Electron capture from hydrogen (n = 2) into S¹⁵⁺ (n = 18)

An electron in ℝ³ has H = −½Δ − 16/r_A − 1/r_B in atomic units, with A and B fixed R apart. In ξ = (r_A+r_B)/R and η = (r_B−r_A)/R, the level 18wπ of SH¹⁶⁺ has axial angular momentum m = 1, no node in ξ and 16 nodes in η, and 19xπ has one more in η (the names are those of the united atom). How close do their energies E come for 45 ≤ R ≤ 60?

Bounds are rounded outwards (lower ones down, upper ones up). Percentages and the tables' bounds on the gap come from the printed numbers.

A's n = 18 parabolic state with n₁ = 0, n₂ = 16 has E ≈ −32/81 − 1/R − 27/R² − 767.6/R³, and B's n = 2 state with n₂ = 0 has E ≈ −1/8 − 16/R + 96/R³. To order 1/R these uncertified curves meet at 15/(175/648) = 55.5, and with all their terms at 52.5. Their combinations have 16 + 0 = 16 or 17 nodes in η.

With E = −2p²/R², 2r_Ar_B(H−E) is the sum of X = −∂(ξ²−1)∂ + 1/(ξ²−1) + p²(ξ²−1) − 17Rξ on ξ > 1 and Y = −∂(1−η²)∂ + 1/(1−η²) + p²(1−η²) − 15Rη on |η| < 1. Both levels use X's lowest eigenvalue α, with Y's 17th or 18th β. Those never coincide, so 18wπ and 19xπ can't cross. As α + β grows with p and vanishes at a level, the level is above a trial energy exactly when α + β > 0 there. On Laguerre and Legendre series, X and Y are diagonal plus a sum of squares. Dropping the squares beyond a cut gives exact floors under α and β, and zeroing the coefficients beyond it gives ceilings.
At R = 51.6 and p = 24.15, 18wπ has α ≤ −823 and β ≤ 822, so α + β ≤ −1, and 19xπ has α ≥ −823.7 and β ≥ 824.8, so α + β ≥ 1.1. In Y, 583.2(1−η²) − 774.0η crests at η = −0.66 with the value 840.0, 18.1 above 18wπ's β ≈ 821.9, so the electron has to tunnel from B to A.

At 51.6, cuts at N Laguerre and L Legendre terms give:
N | L | 18wπ | 19xπ | apart by at least | time
3 | 30 | [−1.16, −0.41] | [−0.95, −0.38] | overlap | 30 ms
4 | 33 | [−0.744, −0.436] | [−0.694, −0.405] | overlap | 40 ms
4 | 36 | [−0.601, −0.437] | [−0.533, −0.422] | overlap | 40 ms
4 | 39 | [−0.4471, −0.4386] | [−0.4400, −0.4334] | overlap | 40 ms
4 | 42 | [−0.4421, −0.4398] | [−0.4389, −0.4358] | 0.0009 | 50 ms
5 | 46 | [−0.44011, −0.44008] | [−0.43609, −0.43606] | 0.00399 | 40 ms

From 45 to 60 the two trade places. The last column has each one's probability (uncertified) of being on B's side of the crest in Y's potential.
R | 18wπ | 19xπ | gap ≤ | on B
45 | [−0.484, −0.483] | [−0.454, −0.453] | 0.031 | 0.80, 0.14
50 | [−0.4490, −0.4489] | [−0.4409, −0.4408] | 0.0082 | 0.81, 0.18
51 | [−0.4430, −0.4429] | [−0.4382, −0.4381] | 0.0049 | 0.62, 0.36
51.6 | [−0.440086, −0.440085] | [−0.436065, −0.436064] | 0.00403 | 0.36, 0.62
52.5 | [−0.4373, −0.4372] | [−0.4317, −0.4316] | 0.0057 | 0.08, 0.90
54 | [−0.435, −0.434] | [−0.424, −0.423] | 0.012 | 0.01, 0.96
60 | [−0.427, −0.426] | [−0.394, −0.393] | 0.034 | <0.01, 0.95

A table says nothing between its rows, but the product RE falls as R grows, by the virial theorem. So on a stretch [x, y] the gap is at least (y × 19xπ's floor at y − x × 18wπ's ceiling at x)/y. For instance,
on [56, 60], (56×0.431 − 60×0.394)/60 ≥ 0.00826;
on [54, 56], (54×0.434 − 56×0.413)/56 ≥ 0.00550;
on [53, 54], (53×0.4361 − 54×0.4234)/54 ≥ 0.00462;
on [51.73, 52.01], (51.73×0.4395 − 52.01×0.4343)/52.01 ≥ 0.00283;
on [51.47, 51.73], (51.47×0.4406 − 51.73×0.4356)/51.73 ≥ 0.00278;
on [51.17, 51.47], (51.17×0.442 − 51.47×0.4366)/51.47 ≥ 0.00282;
on [48.2, 49.95], (48.2×0.4609 − 49.95×0.441)/49.95 ≥ 0.00375;
on [45, 48.2], (45×0.483 − 48.2×0.446)/48.2 ≥ 0.00493.
12 stretches prove a gap of at least 0.00250, 24 stretches (1.7 s) prove 0.00370, and 48 stretches (3.3 s) prove 0.00395. So the least gap is in [0.00395, 0.00403], which fixes it to 2.0%; its top end is 3.2% of hydrogen's n = 2 binding energy.

The slopes of the two series differ by 15/R² − 54/R³ − 2591/R⁴ = 0.00488 at R = 51.6. With that, Landau–Zener theory (no bound) gives even odds of capture in one passage at the radial speed π(0.00403)²/(2 ln 2 × 0.00488) = 0.0075.